Raising a lower bound with T1 and T2 operators, a few at a time: 6 electrons in 5 orbitals of the guanidinium ion with its N1–C–N4–H9 dihedral at 50°

The guanidinium ion (CH₆N₃⁺, SMILES NC(N)=[NH2+], with its heavy atoms numbered from the left), turned about its C–N4 bond so that the dihedral N1–C–N4–H9 is 50° (from 0°). Bond lengths in Å: C–N4 1.33; N4–H9 1.01. We keep 6 electrons in 5 delocalized RHF/6-31G orbitals, named by their main parts, and freeze the other 26. Filled in the mean field: 1 = σ(C–N4) + σ(N4–H9), 2 = σ(C–N4) − σ(N4–H9), 3 = p(N4). Empty: 4 = σ*(N4–H9) − σ*(C–N4), 5 = σ*(N4–H9) + σ*(C–N4).

Let a_p and b_p remove an up and a down electron from orbital p, and E_pq = a_p†a_q + b_p†b_q. Then H = Σ h_pq E_pq + ½ Σ (pq|rs) (E_pq E_rs − δ_qr E_ps) is defined by these rounded integrals, with h_pq = h_qp and (pq|rs) = (qp|rs) = (rs|pq). Any others are set to zero. That can drop small repulsion integrals. With that and the rounding, this H is only a model of the active space. Energies are in millihartree.
h11 = −4171, h22 = −3678, h33 = −3404, h44 = −2626, h55 = −2711, h12 = 1, h14 = −407, h15 = 292, h23 = −5, h24 = 335, h25 = 336, h34 = 25, h35 = 6, h45 = 42
(11|11) = 723, (11|22) = 584, (11|33) = 576, (11|44) = 538, (11|55) = 644, (22|22) = 633, (22|33) = 535, (22|44) = 582, (22|55) = 557, (33|33) = 618, (33|44) = 486, (33|55) = 547, (44|44) = 619, (44|55) = 485, (55|55) = 673
(12|12) = 125, (13|13) = 78, (14|14) = 82, (15|15) = 94, (23|23) = 28, (24|24) = 109, (25|25) = 95, (34|34) = 29, (35|35) = 22, (45|45) = 65
(11|12) = 48, (11|13) = 3, (11|14) = 95, (11|15) = −51, (11|24) = −87, (11|25) = −35, (11|34) = −6, (11|45) = −58, (22|12) = −53, (22|13) = −4, (22|14) = 56, (22|15) = −49, (22|23) = 4, (22|24) = −32, (22|25) = −65, (22|45) = 35, (33|12) = −3, (33|14) = 97, (33|15) = −73, (33|24) = −84, (33|25) = −91, (33|34) = −8, (33|35) = −3, (33|45) = −7, (44|12) = −89, (44|13) = −5, (44|14) = 55, (44|15) = −65, (44|23) = 8, (44|24) = 23, (44|25) = −31, (44|45) = 53, (55|12) = 79, (55|14) = 56, (55|15) = −24, (55|24) = −97, (55|25) = −53, (55|34) = −5, (55|35) = −3, (55|45) = −52
(12|14) = −22, (12|15) = 25, (12|23) = −6, (12|24) = −40, (12|25) = 16, (12|45) = −66, (13|23) = −11, (13|34) = 34, (13|35) = −19, (14|15) = −48, (14|24) = −55, (14|25) = −51, (14|34) = −5, (14|45) = −10, (15|24) = −11, (15|25) = 62, (15|45) = −23, (23|24) = 4, (23|34) = −15, (23|35) = −7, (23|45) = 4, (24|25) = 40, (24|34) = 5, (24|35) = 3, (24|45) = 42, (25|34) = 4, (25|45) = −26, (34|35) = −8

E₀ is the lowest energy of this finite-basis H for N↑ = 3 up and N↓ = 3 down electrons. Write u_p = a_p†a_p and d_p = b_p†b_p for the occupations. ⟨H⟩ is linear in the moments, the expectation values of normal-ordered products, which make up the reduced density matrices (RDMs). As H is real, we can take the state to be real, so that a product and its adjoint have the same moment. We also average every state over exchanging up and down, so that ⟨d1⟩ = ⟨u1⟩ and so on. Minimizing ⟨H⟩ over all values of the moments that meet a chosen set of necessary conditions is a semidefinite program, and gives a lower bound (the variational 2-RDM method, or bootstrap).

The N-representability conditions that we impose are:
- Sum rules: ⟨(N↑ − 3)X⟩ = ⟨(N↓ − 3)X⟩ = 0, where X is 1, a_p†a_q or b_p†b_q.
- The square O†O has ⟨O†O⟩ ≥ 0 for every real combination O of the operators in a chosen basis, so that their moment matrix ⟨A†B⟩ is positive semidefinite. It has a block for each way of changing N↑ and N↓, up to exchanging them: a†a (with b†b and 1), a†b, aa, ba, a†a†, a†b†, a and a†. Complete blocks give the P (pair), Q (hole pair) and G (particle–hole) conditions.

For a cubic operator O, the three-body terms cancel in the anticommutator {O†, O} = O†O + OO†, which we take as its square. So ⟨{O†, O}⟩ ≥ 0 is one more condition on the same moments (Erdahl). Cubic operators in the basis get blocks of their own, with entries ⟨{A†, B}⟩. The blocks are a†aa (with b†ba) and b†aa, which if complete give the T2 condition, and aaa and baa, which give T1. As in the T2′ condition, block a†aa can also take linear operators L′ and L″, through ⟨(O + L′)†(O + L′) + (O + L″)(O + L″)†⟩ ≥ 0.

This H is small enough to diagonalize, so we do that first. To make a trial state, we take the main kets of the exact lowest state, and optimize and round their amplitudes. This trial state, which we don't normalize, gives an upper bound. In its kets, pq creates the singlet pair a_p†b_q† + a_q†b_p†, and pp creates a_p†b_p†.
ψ = 1000|11 22 33⟩ − 60|11 33 44⟩ − 42|11 33 55⟩ − 33|22 33 55⟩ − 31|22 33 44⟩ − 27|12 33 44⟩ + 26|12 33 55⟩ − 21|11 33 45⟩ + 21|14 25 33⟩ + 18|22 33 45⟩ − 17|11 22 44⟩ − 10|11 22 55⟩ + 9|15 24 33⟩ + 6|11 22 45⟩ + 6|11 24 33⟩ + 6|33 44 55⟩ − 4|11 22 35⟩ + 3|11 23 44⟩ − 3|13 22 44⟩ − 3|14 22 33⟩ + 2|11 23 45⟩ + 2|11 44 55⟩ + |11 25 44⟩ + |25 33 44⟩
Its energy is U ≈ −14243.974, and its correlation energy, counted from its first ket, is 30. The orbitals hold 1.99, 1.98, 2.00, 0.02 and 0.01 electrons. By the gap we mean U minus the lower bound, and by a gain or loss a rise or fall of the lower bound. We also use E₀ to judge our progress and decide when to stop.

We start with every linear and quadratic operator in the basis. The bound is then −14244.841.

At each step we look for single operators or small groups that would rule out the current minimizer, and shortlist them, mainly by cheap estimates that use ψ. We try each candidate by solving again, and keep the one that raises the bound most per operator. Those that we show or work through are picked afterwards: the winner, and a sample that favours large gains and violations. Choices are made before rounding, and ties or very near ties are broken arbitrarily. Gains, losses and computed bounds follow from the rounded gaps, so a very small gain or loss shows as zero. Moments, matrix entries, weights and other diagnostics are each rounded from unrounded values, so they can disagree in the last digits, or show as zero when small. Numbers are computed in floating point unless they are called proved. Proved bounds are rounded outwards, and the windows between them come from the printed numbers, as do percentages. By the minimizer we mean the optimal moments, taken near their analytic centre if they aren't unique.

In tables, O combines the new operators, and perhaps some already in the basis, so that its square has a negative average at the minimizer.

Steps 1 to 4, showing only what we keep:
step | gap | add | O | ⟨{O†, O}⟩ | in ψ | gain
1 | 0.867 | b2†a2a1, b5†a5a1, b5†a4a2 | b2†a2a1 − 0.9 b5†a5a1 + 0.7 b5†a4a2 | −0.0010 | 0.00035 | 0.104
2 | 0.763 | b4†a5a1, b4†a4a2, b5†a4a1, b5†a5a2 | b4†a5a1 − 0.8 b4†a4a2 + 0.8 b5†a5a2 + 0.4 b5†a4a1 | −0.0010 | 0.00030 | 0.226
3 | 0.537 | b4†a2a1 | b2†a2a1 − 0.9 b4†a4a2 + 0.7 b4†a5a1 + 0.3 b5†a4a2 + 0.02 b4†a2a1 | −0.00014 | 0.00024 | 0.038
4 | 0.499 | b1†a2a1 | b1†a2a1 − 0.7 b4†a5a1 + 0.7 b4†a4a2 | −0.00025 | 0.00019 | 0.046

The dual solution is a certificate: it writes ⟨H⟩ as the bound plus nonnegative terms, such as weighted squares. A term's slack is its value in ψ, so the slacks add up to the gap and show where the bound, or ψ, falls short. In a tight certificate, an operator's square can therefore have a large weight only if the operator nearly annihilates ψ. A certificate's split into squares isn't unique, so squares that we quote in different places can come from different splits. If a square averages to −v at the minimizer, forcing it up to zero should raise the bound by about kv²/2, where k is its stiffness. A new operator often gains more than that, since it allows other squares too. One extra solve gives the stiffness of every square: 1/k = gᵀ(∇²Φ)⁻¹g, where g is the gradient of that average with respect to the independent moments, and Φ = −μ Σ log det is the interior-point solver's barrier, summed over the blocks and scalar inequalities, at the central path's point with μ = gap/200.

Step 5. The gap is 0.453. We try 31 candidates, and show 7.
Terms with most slack, taking at most one from each block: the square of a2†a4 + b2†b4 − 0.74 a1†a2 − 0.74 b1†b2 + … with weight 112 has 0.09; the square of b4†a5a1 − 0.82 b4†a4a2 + 0.6 b5†a5a2 + 0.37 b5†a4a1 + … with weight 403 has 0.06; the square of b5a5 + 0.44 b4a4 − 0.23 b5a4 − 0.23 b4a5 + … with weight 421 has 0.019.
(a) The minimizer has ⟨u5d5⟩ = 0.0047 (0.0043 in ψ). For A = b4†a4a1, B = b2†a2a1 and C = b5†a5a1,
⟨{A†, A}⟩ = ⟨u4⟩ + ⟨u1u4⟩ − ⟨u1d4⟩ − ⟨u4d4⟩ = 0.00090
⟨{A†, B}⟩ = −⟨a2†b4†b2a4⟩ = 0.00010, ⟨{B†, B}⟩ = ⟨u2⟩ + ⟨u1u2⟩ − ⟨u1d2⟩ − ⟨u2d2⟩ = 0.00036
⟨{A†, C}⟩ = −⟨a4†b5†b4a5⟩ = −0.00113, ⟨{B†, C}⟩ = −⟨a2†b5†b2a5⟩ = −0.00051, ⟨{C†, C}⟩ = ⟨u5⟩ + ⟨u1u5⟩ − ⟨u1d5⟩ − ⟨u5d5⟩ = 0.00159
So O = A + 0.9B + 0.9C has ⟨{O†, O}⟩ = −0.00020, against 0.000036 in ψ.
Adding b4†a4a1 would give the enlarged matrix the lowest eigenvalue −0.00012, whose eigenvector's square has stiffness 2300000, which suggests a gain of 0.017. It gains 0.026.
(b) For A = b1†a5a1, B = b1†a4a2, C = b2†a4a1 and D = b4†a2a1,
⟨{A†, A}⟩ = ⟨u1⟩ + ⟨u1u5⟩ − ⟨u1d1⟩ − ⟨u1d5⟩ = 0.00223
⟨{A†, B}⟩ = ⟨a1†a5†a4a2⟩ = 0.00252, ⟨{B†, B}⟩ = ⟨u1⟩ − ⟨u1d2⟩ − ⟨u1d4⟩ + ⟨u2u4⟩ = 0.00330
⟨{A†, C}⟩ = −⟨a1†b4†b5a2⟩ = −0.00083, ⟨{B†, C}⟩ = −⟨a1†b1†b2a2⟩ = −0.00258, ⟨{C†, C}⟩ = ⟨u2⟩ + ⟨u1u4⟩ − ⟨u1d2⟩ − ⟨u2d4⟩ = 0.00515
⟨{A†, D}⟩ = −⟨a1†b2†b5a4⟩ = −0.0203, ⟨{B†, D}⟩ = ⟨a1†b1†b4a4⟩ = −0.0310, ⟨{C†, D}⟩ = −⟨a2†b2†b4a4⟩ = 0.0592, ⟨{D†, D}⟩ = ⟨u4⟩ + ⟨u1u2⟩ − ⟨u1d4⟩ − ⟨u2d4⟩ = 0.99
So O = A − 0.9B − 0.6C + 0.03D has ⟨{O†, O}⟩ = −0.00035, against 0.000048 in ψ.
Adding b1†a5a1, b1†a4a2 and b2†a4a1 would give eigenvalue −0.00029 and stiffness 1100000, so we expect 0.046. They gain 0.095, and separately they gain 0.007, 0.003 and 0.005.
Gains from other candidates: b1†a4a2, b4†a5a2 and b4†a5a4 → 0.050; b1†a4a3 → 0.016; b1†a5a4 → 0.019; b4†a5a2 and b4†a5a4 → 0.034; b4†a5a4 → 0.014.
We keep b1†a5a1, b1†a4a2 and b2†a4a1. Since b2†a4a1 takes an electron from the nearly empty orbital 4, and its adjoint puts an electron into the nearly full σ(C–N4) + σ(N4–H9), both nearly annihilate ψ, and its square averages to only 0.0054 there. The new certificate has b2†a4a1 in the square of b1†a5a1 − 0.91 b1†a4a2 − 0.54 b2†a4a1 − 0.3 b5†a5a1 + …, with weight 308, and its cross terms with b2†a4a1 supply −100 of the coefficient −104 of ⟨a2†b5†b4a5⟩ in ⟨H⟩.

Step 6. The gap is 0.358. We try 30 candidates, and show 9.
The minimizer has ⟨u4d5⟩ = 0.00169 (0.00135 in ψ). For A = b4†a5a4, B = b1†a4a2, C = b2†a5a2 and D = b4†a5a2,
⟨{A†, A}⟩ = ⟨u4⟩ + ⟨u4u5⟩ − ⟨u4d4⟩ − ⟨u4d5⟩ = 0.000304
⟨{A†, B}⟩ = ⟨a1†b5†b2a4⟩ = −0.00093, ⟨{B†, B}⟩ = ⟨u1⟩ − ⟨u1d2⟩ − ⟨u1d4⟩ + ⟨u2u4⟩ = 0.00344
⟨{A†, C}⟩ = −⟨a2†b4†b2a4⟩ = 0.00010, ⟨{B†, C}⟩ = −⟨a1†b5†b4a2⟩ = −0.00162, ⟨{C†, C}⟩ = ⟨u2⟩ + ⟨u2u5⟩ − ⟨u2d2⟩ − ⟨u2d5⟩ = 0.00151
⟨{A†, D}⟩ = ⟨u5a2†a4⟩ − ⟨d4a2†a4⟩ = 0.00063, ⟨{B†, D}⟩ = −⟨a1†b5†b4a4⟩ = 0.0000, ⟨{C†, D}⟩ = ⟨a2†a4⟩ − ⟨d2a2†a4⟩ − ⟨d5a2†a4⟩ = −0.0005, ⟨{D†, D}⟩ = ⟨u4⟩ + ⟨u2u5⟩ − ⟨u2d4⟩ − ⟨u4d5⟩ = 0.0060
So O = A + 0.4B + 0.3C − 0.1D has ⟨{O†, O}⟩ = −0.00012, against 0.000032 in ψ.
Adding b2†a5a2, b4†a5a2 and b4†a5a4 would give eigenvalue −0.00030 and stiffness 870000, so we expect 0.039. They gain 0.095, and separately they gain 0.025, 0.013 and 0.024.
Gains from other candidates: b1†a5a2 → 0.008; b1†a5a4 → 0.026; b2†a4a2 → 0.023; b2†a5a2 → 0.025; b4†a3a1 → 0.020; b4†a5a2 and b4†a5a4 → 0.059; b4†a4a3 → 0.007; b4†a5a4 → 0.024.
We keep b2†a5a2, b4†a5a2 and b4†a5a4. Since b4†a5a2 takes an electron from the nearly empty orbital 5, and its adjoint takes an electron from the nearly empty orbital 4, both nearly annihilate ψ, and its square averages to only 0.0061 there. The new certificate has b4†a5a2 in the square of b1†a2a1 − 0.95 b4†a5a1 + 0.89 b4†a5a4 − 0.68 b4†a5a2 − 0.62 b2†a5a2 + …, with weight 111, and its cross terms with b4†a5a2 supply −95 of the coefficient −128 of ⟨d2a2†a4⟩ in ⟨H⟩.

Step 7. The gap is 0.263. We try 24 candidates, and show 6.
Slack in each block or other part of the certificate, leaving out any that rounds to zero: a†a 0.121, a†b 0.019, ba 0.015, a†a† 0.009, a†b† 0.034, b†aa 0.065.
Terms with most slack: the square of a2†a4 + b2†b4 + 0.72 a2†a5 + 0.72 b2†b5 + … with weight 228 has 0.05; the square of b4†a5a1 − 0.62 b4†a4a2 + 0.48 b5†a5a2 − 0.46 b5†a5a1 + … with weight 311 has 0.034.
For A = b1†a4a1, B = b1†a4a2, C = b1†a5a1 and D = b2†a4a1,
⟨{A†, A}⟩ = ⟨u1⟩ + ⟨u1u4⟩ − ⟨u1d1⟩ − ⟨u1d4⟩ = 0.00156
⟨{A†, B}⟩ = −⟨d1a1†a2⟩ + ⟨u4a1†a2⟩ = 0.001572, ⟨{B†, B}⟩ = ⟨u1⟩ − ⟨u1d2⟩ − ⟨u1d4⟩ + ⟨u2u4⟩ = 0.00347
⟨{A†, C}⟩ = ⟨u1a4†a5⟩ − ⟨d1a4†a5⟩ = 0.00057, ⟨{B†, C}⟩ = ⟨a1†a5†a4a2⟩ = 0.00260, ⟨{C†, C}⟩ = ⟨u1⟩ + ⟨u1u5⟩ − ⟨u1d1⟩ − ⟨u1d5⟩ = 0.00232
⟨{A†, D}⟩ = ⟨a1†a2⟩ − ⟨d1a1†a2⟩ − ⟨d4a1†a2⟩ = −0.00280, ⟨{B†, D}⟩ = −⟨a1†b1†b2a2⟩ = −0.00230, ⟨{C†, D}⟩ = −⟨a1†b4†b5a2⟩ = −0.00088, ⟨{D†, D}⟩ = ⟨u2⟩ + ⟨u1u4⟩ − ⟨u1d2⟩ − ⟨u2d4⟩ = 0.0053
So O = A − 0.7B + 0.6C + 0.3D has ⟨{O†, O}⟩ = −0.00016, against 0.000018 in ψ.
Adding b1†a4a1 would give eigenvalue −0.00013 and stiffness 3200000, so we expect 0.027. It gains 0.036.
Other candidates:
add | lowest eigenvector of the enlarged matrix | eigenvalue −v | eigenvector's square in ψ | k | kv²/2 | gain
b1†a4a3 | 0.5 b4†a5a1 − 0.5 b4†a4a2 − 0.4 b5†a5a1 − 0.09 b1†a4a3 + … | −0.000017 | 0.000023 | 50000000 | 0.007 | 0.011
b2†a5a1 | 0.5 b2†a4a1 − 0.5 b2†a5a1 − 0.4 b4†a5a4 + 0.3 b1†a5a1 + … | −0.00012 | 0.000029 | 2100000 | 0.015 | 0.020
b2†a5a3 | 0.8 b5†a5a2 + 0.2 b5†a5a1 + 0.2 b4†a4a2 − 0.08 b2†a5a3 + … | −0.000019 | 0.000034 | 16000000 | 0.003 | 0.004
b3†a5a1 | 0.8 b2†a5a2 + 0.4 b2†a4a1 + 0.3 b1†a5a1 − 0.1 b3†a5a1 + … | −0.000024 | 0.000023 | 18000000 | 0.005 | 0.005
b3†a5a2 | 0.7 b2†a5a2 + 0.4 b2†a4a1 + 0.3 b2†a2a1 + 0.07 b3†a5a2 + … | −0.000020 | 0.000034 | 13000000 | 0.003 | 0.004
We keep b1†a4a1.

Step 8. The gap is 0.227. We try 26 candidates, and show 11.
The minimizer has ⟨u4d5⟩ = 0.00162 (0.00135 in ψ) and ⟨u2a3†a5⟩ = −0.007 (−0.004 in ψ; coefficient 0 in ⟨H⟩). For A = b5†a5a2, B = b4†a5a1, C = b5†a4a1 and D = b5†a3a2,
⟨{A†, A}⟩ = ⟨u5⟩ + ⟨u2u5⟩ − ⟨u2d5⟩ − ⟨u5d5⟩ = 0.001008
⟨{A†, B}⟩ = −⟨a1†b5†b4a2⟩ = −0.001713, ⟨{B†, B}⟩ = ⟨u4⟩ + ⟨u1u5⟩ − ⟨u1d4⟩ − ⟨u4d5⟩ = 0.00416
⟨{A†, C}⟩ = ⟨a1†a4†a5a2⟩ = −0.000323, ⟨{B†, C}⟩ = −⟨a4†b4†b5a5⟩ = −0.00215, ⟨{C†, C}⟩ = ⟨u5⟩ + ⟨u1u4⟩ − ⟨u1d5⟩ − ⟨u4d5⟩ = 0.00619
⟨{A†, D}⟩ = ⟨u2a3†a5⟩ − ⟨d5a3†a5⟩ = −0.0076, ⟨{B†, D}⟩ = 0, ⟨{C†, D}⟩ = ⟨a1†a4†a3a2⟩ = −0.0001, ⟨{D†, D}⟩ = ⟨u5⟩ + ⟨u2u3⟩ − ⟨u2d5⟩ − ⟨u3d5⟩ = 0.99
So O = A + 0.53B + 0.23C + 0.01D has ⟨{O†, O}⟩ = −0.000038, against 0.000090 in ψ.
Adding b5†a3a2 would give eigenvalue −0.000047 and stiffness 11000000, so we expect 0.012. It gains 0.016.
Gains from other candidates: b1†a5a4 → 0.013; b2†a3a1 → 0.003; b2†a3a2 → 0.003; b2†a5a3 → 0.006; b3†a3a1 → 0.007; b3†a4a2 → 0.007; b3†a5a3 → 0.006; b4†a3a1 → 0.016; b4†a4a1 → 0.005; b5†a5a4 → 0.011.
We keep b5†a3a2.

Step 9. The gap is 0.211. We try 25 candidates, and show 9.
add | eigenvector | −v | in ψ | k | kv²/2 | gain
b1†a3a1 | 0.8 b2†a2a1 − 0.4 b1†a2a1 + 0.3 b1†a5a1 − 0.1 b1†a3a1 + … | −0.000033 | 0.000037 | 5600000 | 0.003 | 0.003
b1†a5a2 | 0.5 b5†a5a2 + 0.4 b2†a2a1 + 0.4 b4†a5a1 − 0.3 b1†a5a2 + … | −0.000031 | 0.000041 | 5700000 | 0.003 | 0.009
b1†a5a4 | 0.5 b1†a4a2 − 0.4 b1†a2a1 + 0.3 b5†a4a2 + 0.011 b1†a5a4 + … | −0.000035 | 0.000041 | 11000000 | 0.007 | 0.011
b2†a3a2 | 0.8 b2†a2a1 − 0.3 b1†a2a1 + 0.3 b1†a5a1 + 0.1 b2†a3a2 + … | −0.000030 | 0.000033 | 5300000 | 0.002 | 0.003
b2†a4a2 | 0.6 b2†a4a2 − 0.4 b4†a4a2 + 0.3 b4†a5a1 + 0.3 b1†a4a1 + … | −0.000062 | 0.000029 | 3300000 | 0.006 | 0.011
b3†a4a2 | 0.7 b2†a5a2 + 0.4 b1†a5a1 + 0.4 b2†a4a1 − 0.1 b3†a4a2 + … | −0.000029 | 0.000034 | 9500000 | 0.004 | 0.008
b3†a4a3 | 0.5 b3†a4a3 + 0.5 b5†a5a2 + 0.4 b4†a5a1 − 0.3 b1†a4a1 + … | −0.000019 | 0.000023 | 11000000 | 0.002 | 0.006
b4†a4a3 | 0.5 b5†a5a1 − 0.4 b4†a5a1 − 0.4 b5†a4a2 + 0.1 b4†a4a3 + … | −0.000028 | 0.000037 | 13000000 | 0.005 | 0.011
b5†a5a4 | 0.7 b5†a5a4 + 0.5 b5†a5a2 + 0.3 b4†a5a1 − 0.2 b4†a4a2 + … | −0.00010 | 0.000033 | 1700000 | 0.009 | 0.014
We keep b5†a5a4.

Step 10. The gap is 0.197. We try 30 candidates, and show 7.
Slack by part: a†a 0.066, a†b 0.019, ba 0.019, a†a† 0.012, a†b† 0.025, b†aa 0.056.
Terms with most slack: the square of a2†a5 + b2†b5 + 0.92 a2†a4 + 0.92 b2†b4 + … with weight 195 has 0.039; the square of b4†a5a1 + 0.81 b5†a5a2 − 0.71 b4†a4a2 − 0.64 b5†a5a1 + … with weight 314 has 0.029; the square of b4a4 + 0.67 b5a5 − 0.09 b5a4 − 0.09 b4a5 + … with weight 388 has 0.011.
add | eigenvector | −v | in ψ | k | kv²/2 | gain
b2†a3a1 | 0.8 b2†a2a1 + 0.4 b1†a5a1 − 0.3 b1†a2a1 + 0.07 b2†a3a1 + … | −0.000031 | 0.000033 | 9900000 | 0.005 | 0.005
b2†a4a2 | 0.5 b2†a4a2 + 0.5 b4†a5a4 − 0.3 b4†a4a2 + 0.3 b2†a5a2 + … | −0.000032 | 0.000015 | 8900000 | 0.005 | 0.006
b2†a5a4 | 0.5 b4†a5a2 − 0.4 b2†a2a1 + 0.4 b4†a5a4 − 0.018 b2†a5a4 + … | −0.000062 | 0.000025 | 4400000 | 0.008 | 0.012
b3†a3a1 | 0.6 b3†a3a1 + 0.6 b2†a2a1 + 0.3 b5†a5a1 − 0.2 b2†a4a1 + … | −0.000053 | 0.000011 | 2100000 | 0.003 | 0.006
b3†a5a1 | 0.6 b2†a5a2 + 0.4 b2†a4a1 − 0.3 b5†a5a4 − 0.09 b3†a5a1 + … | −0.000020 | 0.000014 | 24000000 | 0.005 | 0.005
b3†a5a2 | 0.6 b2†a5a2 + 0.4 b2†a4a1 + 0.3 b2†a2a1 + 0.07 b3†a5a2 + … | −0.000024 | 0.000034 | 11000000 | 0.003 | 0.006
b4†a3a1 | 0.6 b4†a5a1 − 0.4 b4†a4a2 + 0.4 b5†a5a2 + 0.005 b4†a3a1 + … | −0.000019 | 0.000035 | 38000000 | 0.007 | 0.011
We keep b2†a5a4. To see why b4†a5a2 and b2†a5a4 go together, note that (b4†a5a2)†|11 33 44⟩ = −(b2†a5a4)†|11 22 33⟩. These kets have amplitudes −60 and 1000 in ψ, so they cancel in the adjoint of b4†a5a2 − 0.06 b2†a5a4. Its square averages to 0.0026 in ψ, against 0.0061 for b4†a5a2 alone.

Step 11. The gap is 0.185. We try 29 candidates, and show 6.
add | eigenvector | −v | in ψ | k | kv²/2 | gain
b1†a3a1 | 0.8 b2†a2a1 − 0.4 b4†a5a2 − 0.4 b1†a2a1 − 0.1 b1†a3a1 + … | −0.000025 | 0.000030 | 12000000 | 0.004 | 0.005
b1†a5a4 | 0.4 b1†a5a1 − 0.4 b1†a4a2 − 0.4 b4†a5a4 − 0.013 b1†a5a4 + … | −0.000048 | 0.000047 | 6800000 | 0.008 | 0.013
b3†a3a1 | 0.5 b2†a2a1 + 0.5 b3†a3a1 − 0.3 b4†a5a2 + 0.3 b5†a5a1 + … | −0.000032 | 0.0000094 | 3200000 | 0.002 | 0.004
b3†a3a2 | 0.6 b3†a3a2 + 0.5 b1†a2a1 + 0.4 b5†a5a2 − 0.3 b1†a4a2 + … | −0.000046 | 0.000015 | 1400000 | 0.001 | 0.004
b4†a3a1 | 0.6 b4†a5a1 + 0.3 b5†a5a2 − 0.3 b2†a4a1 + 0.005 b4†a3a1 + … | −0.000022 | 0.000034 | 28000000 | 0.007 | 0.011
b4†a3a2 | 0.5 b4†a5a2 − 0.4 b1†a5a1 − 0.4 b2†a5a2 + 0.006 b4†a3a2 + … | −0.000028 | 0.000026 | 18000000 | 0.007 | 0.011
We keep b1†a5a4.

Step 12. The gap is 0.172. We try 29 candidates, and show 7.
add | eigenvector | −v | in ψ | k | kv²/2 | gain
b2†a5a1 | 0.5 b1†a2a1 − 0.4 b2†a5a1 + 0.4 b5†a5a2 − 0.3 b2†a2a1 + … | −0.000050 | 0.000024 | 2800000 | 0.004 | 0.006
b2†a4a2 | 0.5 b2†a4a2 + 0.4 b2†a5a2 − 0.4 b4†a4a2 − 0.3 b5†a5a2 + … | −0.000025 | 0.000014 | 9700000 | 0.003 | 0.005
b3†a4a2 | 0.7 b2†a5a2 + 0.4 b1†a5a1 − 0.4 b4†a5a4 − 0.1 b3†a4a2 + … | −0.000038 | 0.000026 | 13000000 | 0.009 | 0.016
b3†a4a3 | 0.6 b3†a4a3 − 0.5 b5†a5a4 − 0.3 b1†a4a1 − 0.3 b2†a4a1 + … | −0.000043 | 0.000016 | 1400000 | 0.001 | 0.005
b4†a3a1 | 0.5 b4†a5a1 + 0.4 b5†a5a2 − 0.3 b2†a5a2 + 0.005 b4†a3a1 + … | −0.000022 | 0.000024 | 29000000 | 0.007 | 0.011
b4†a3a2 | 0.5 b4†a5a2 − 0.4 b1†a5a1 + 0.4 b4†a5a4 + 0.006 b4†a3a2 + … | −0.000033 | 0.000020 | 16000000 | 0.009 | 0.015
b4†a5a3 | 0.8 b5†a5a2 + 0.4 b1†a2a1 + 0.3 b4†a5a1 − 0.07 b4†a5a3 + … | −0.000015 | 0.000027 | 27000000 | 0.003 | 0.007
We keep b3†a4a2.

Step 13. The gap is 0.156. We try 26 candidates, and show 8.
add | eigenvector | −v | in ψ | k | kv²/2 | gain
b1†a3a1 | 0.8 b2†a2a1 − 0.5 b1†a2a1 − 0.3 b4†a5a2 − 0.1 b1†a3a1 + … | −0.000024 | 0.000021 | 11000000 | 0.003 | 0.003
b2†a4a3 | 0.5 b4†a5a2 + 0.4 b1†a4a2 − 0.4 b2†a2a1 − 0.07 b2†a4a3 + … | −0.000019 | 0.000014 | 31000000 | 0.006 | 0.007
b3†a3a2 | 0.6 b3†a3a2 + 0.5 b5†a5a2 + 0.3 b1†a2a1 + 0.3 b2†a2a1 + … | −0.000053 | 0.000012 | 1200000 | 0.002 | 0.005
b3†a4a3 | 0.6 b5†a5a4 − 0.6 b3†a4a3 + 0.3 b1†a4a1 − 0.2 b1†a5a1 + … | −0.000059 | 0.000014 | 1100000 | 0.002 | 0.005
b4†a3a1 | 0.6 b4†a5a1 + 0.3 b5†a5a2 − 0.3 b2†a5a2 + 0.005 b4†a3a1 + … | −0.000023 | 0.000024 | 30000000 | 0.008 | 0.012
b4†a4a1 | 0.6 b4†a4a1 − 0.4 b4†a5a4 + 0.4 b4†a5a2 + 0.3 b5†a4a2 + … | −0.000030 | 0.000011 | 6100000 | 0.003 | 0.007
b4†a3a2 | 0.6 b4†a5a2 − 0.4 b1†a5a1 − 0.3 b2†a2a1 + 0.005 b4†a3a2 + … | −0.000024 | 0.000017 | 21000000 | 0.006 | 0.011
b5†a5a3 | 0.5 b4†a5a4 − 0.4 b4†a5a1 − 0.4 b5†a4a2 − 0.1 b5†a5a3 + … | −0.000030 | 0.000029 | 3400000 | 0.002 | 0.008
We keep b4†a3a1.

Step 14. The gap is 0.144. We try 29 candidates, and show 10.
Slack by part: a†a 0.045, a†b 0.010, ba 0.013, a†a† 0.006, a†b† 0.026, b†aa 0.044.
Terms with most slack: the square of a2†a5 + b2†b5 − 0.71 a1†a4 − 0.71 b1†b4 + … with weight 216 has 0.035; the square of b4†a5a1 + 0.96 b5†a5a2 − 0.6 b4†a4a2 + 0.53 b5†a4a2 + … with weight 257 has 0.015.
add | eigenvector | −v | in ψ | k | kv²/2 | gain
b1†a4a3, b3†a4a1 | 0.4 b5†a5a4 − 0.3 b1†a5a1 − 0.3 b2†a2a1 + 0.3 b1†a4a2 + … | −0.000037 | 0.000059 | 2200000 | 0.002 | 0.007
b2†a3a1 | 0.8 b2†a2a1 − 0.5 b1†a2a1 − 0.3 b4†a5a2 + 0.06 b2†a3a1 + … | −0.000020 | 0.000015 | 16000000 | 0.003 | 0.003
b2†a4a2 | 0.5 b2†a4a2 − 0.4 b2†a4a1 + 0.3 b4†a5a4 + 0.3 b4†a5a1 + … | −0.000026 | 0.000011 | 17000000 | 0.006 | 0.008
b3†a3a2 | 0.6 b3†a3a2 + 0.6 b5†a5a2 + 0.3 b2†a2a1 + 0.3 b1†a2a1 + … | −0.000048 | 0.000010 | 1200000 | 0.001 | 0.004
b3†a5a2 | 0.7 b2†a5a2 + 0.4 b2†a4a1 + 0.4 b1†a4a2 + 0.07 b3†a5a2 + … | −0.000012 | 0.0000089 | 22000000 | 0.002 | 0.004
b3†a4a3 | 0.6 b3†a4a3 − 0.6 b5†a5a4 − 0.3 b1†a4a1 + 0.2 b1†a5a1 + … | −0.000062 | 0.000012 | 1000000 | 0.002 | 0.004
b4†a3a2 | 0.5 b4†a5a2 − 0.4 b1†a5a1 + 0.4 b1†a4a2 + 0.005 b4†a3a2 + … | −0.000017 | 0.000012 | 33000000 | 0.005 | 0.009
b4†a4a3 | 0.5 b4†a5a4 − 0.4 b4†a5a1 − 0.4 b5†a4a2 + 0.1 b4†a4a3 + … | −0.000027 | 0.000022 | 4600000 | 0.002 | 0.009
b5†a4a3 | 0.5 b4†a5a1 − 0.5 b4†a4a2 + 0.5 b5†a4a2 + 0.06 b5†a4a3 + … | −0.000016 | 0.000020 | 34000000 | 0.004 | 0.007
b5†a5a3 | 0.5 b4†a5a4 − 0.4 b4†a5a1 + 0.4 b4†a4a2 − 0.2 b5†a5a3 + … | −0.000033 | 0.000028 | 3300000 | 0.002 | 0.010
We keep b5†a5a3.

Step 15. The gap is 0.134. We try 29 candidates, and show 6.
add | eigenvector | −v | in ψ | k | kv²/2 | gain
b1†a5a3 | 0.4 b5†a5a4 + 0.4 b5†a5a1 − 0.4 b4†a5a2 − 0.1 b1†a5a3 + … | −0.000015 | 0.000013 | 36000000 | 0.004 | 0.005
b4†a3a2 | 0.5 b4†a5a2 + 0.4 b1†a4a2 − 0.4 b2†a2a1 + 0.005 b4†a3a2 + … | −0.000017 | 0.000014 | 28000000 | 0.004 | 0.007
b2†a5a1 | 0.4 b1†a2a1 − 0.4 b2†a2a1 − 0.4 b2†a5a1 + 0.4 b2†a4a1 + … | −0.000040 | 0.000021 | 3400000 | 0.003 | 0.007
b2†a4a2 | 0.5 b2†a4a2 − 0.4 b2†a4a1 + 0.4 b4†a5a4 + 0.3 b4†a5a1 + … | −0.000023 | 0.0000084 | 18000000 | 0.005 | 0.006
b3†a4a3 | 0.6 b3†a4a3 − 0.6 b5†a5a4 − 0.3 b1†a4a1 + 0.2 b1†a5a1 + … | −0.000064 | 0.000012 | 1000000 | 0.002 | 0.003
b3†a5a3 | 0.6 b3†a5a3 − 0.4 b1†a5a1 − 0.3 b4†a5a2 − 0.3 b2†a5a2 + … | −0.000025 | 0.000016 | 3400000 | 0.001 | 0.002
We keep b4†a3a2.

Step 16. The gap is 0.127. We try 29 candidates.
As a check, we then solve for each operator not yet in block b†aa, with these gains: b1†a3a1 → 0.004; b1†a3a2 → 0.002; b1†a5a2 → 0.003; b1†a4a3 → 0.006; b1†a5a3 → 0.004; b2†a3a1 → 0.004; b2†a5a1 → 0.006; b2†a3a2 → 0.005; b2†a4a2 → 0.007; b2†a4a3 → 0.005; b2†a5a3 → 0.002; b3†a2a1 → 0.001; b3†a3a1 → 0.005; b3†a4a1 → 0.003; b3†a5a1 → 0.003; b3†a3a2 → 0.003; b3†a5a2 → 0.003; b3†a4a3 → 0.004; b3†a5a3 → 0.003; b3†a5a4 → 0.004; b4†a4a1 → 0.005; b4†a4a3 → 0.004; b4†a5a3 → 0.004; b5†a2a1 → 0.003; b5†a3a1 → 0.005; b5†a4a3 → 0.004.
The best of these is also the best of our candidates. We keep b2†a4a2.

Steps 17 and 18, showing only what we keep:
step | gap | add | O | ⟨{O†, O}⟩ | in ψ | gain
17 | 0.120 | b1†a4a3 | (no short one found with round coefficients and a sizeable violation) | – | – | 0.005
18 | 0.115 | b2†a5a1 | (no short one found with round coefficients and a sizeable violation) | – | – | 0.004

At step 1 we also tried adding many operators at once and pruning them, but got no better small group. With 27 operators added, the bound is −14244.085 and the gap is 0.111. We stop here to keep the program small.

To judge what completing one block would gain, we can add up kv²/2 over the negative eigenvectors that it would have at the last minimizer:
block | lowest eigenvalue | Σ kv²/2 | gain
a†aa | −0.00021 | 0.16 | 0.091
b†aa | −0.00011 | 0.026 | 0.061
aaa | 0 | 0 | 0.000
baa | −0.00011 | 0.024 | 0.045
Completing every cubic block would leave a gap of 0.020.

The sum-of-squares certificate for the conditions that we chose, rounded to rational numbers and verified in exact arithmetic, proves E₀ ≥ −14244.085. These are some of its main squares:
weight | operator | slack
442 | b4†a5a4 − 0.69 b1†a5a1 + 0.52 b1†a4a2 − 0.38 b2†a4a1 + … | 0.006
429 | b1†a2a1 + 0.6 b2†a2a1 − 0.32 b4†a4a2 + 0.28 b5†a5a2 + … | 0.004
349 | b5†a5a2 + 0.57 b4†a5a1 + 0.34 b5†a4a2 + 0.24 b5†a5a4 + … | 0.005
307 | b2†a5a2 + 0.74 b2†a4a1 + 0.7 b1†a4a2 + 0.33 b1†a4a1 + … | 0.005
166 | b1†a4a1 + 0.87 b2†a4a2 − 0.84 b1†a4a2 + 0.72 b1†a5a1 + … | 0.003
149 | b4†a5a1 − 0.91 b5†a5a1 − 0.78 b4†a4a2 − 0.58 b2†a4a1 + … | 0.003

With the trial state, we have proved −14244.085 ≤ E₀ ≤ −14243.973, a window of 0.112, or 0.37% of ψ's correlation energy. Our earlier diagonalization gave E₀ ≈ −14243.994, so the lower bound is off by 0.091 and the upper by 0.021.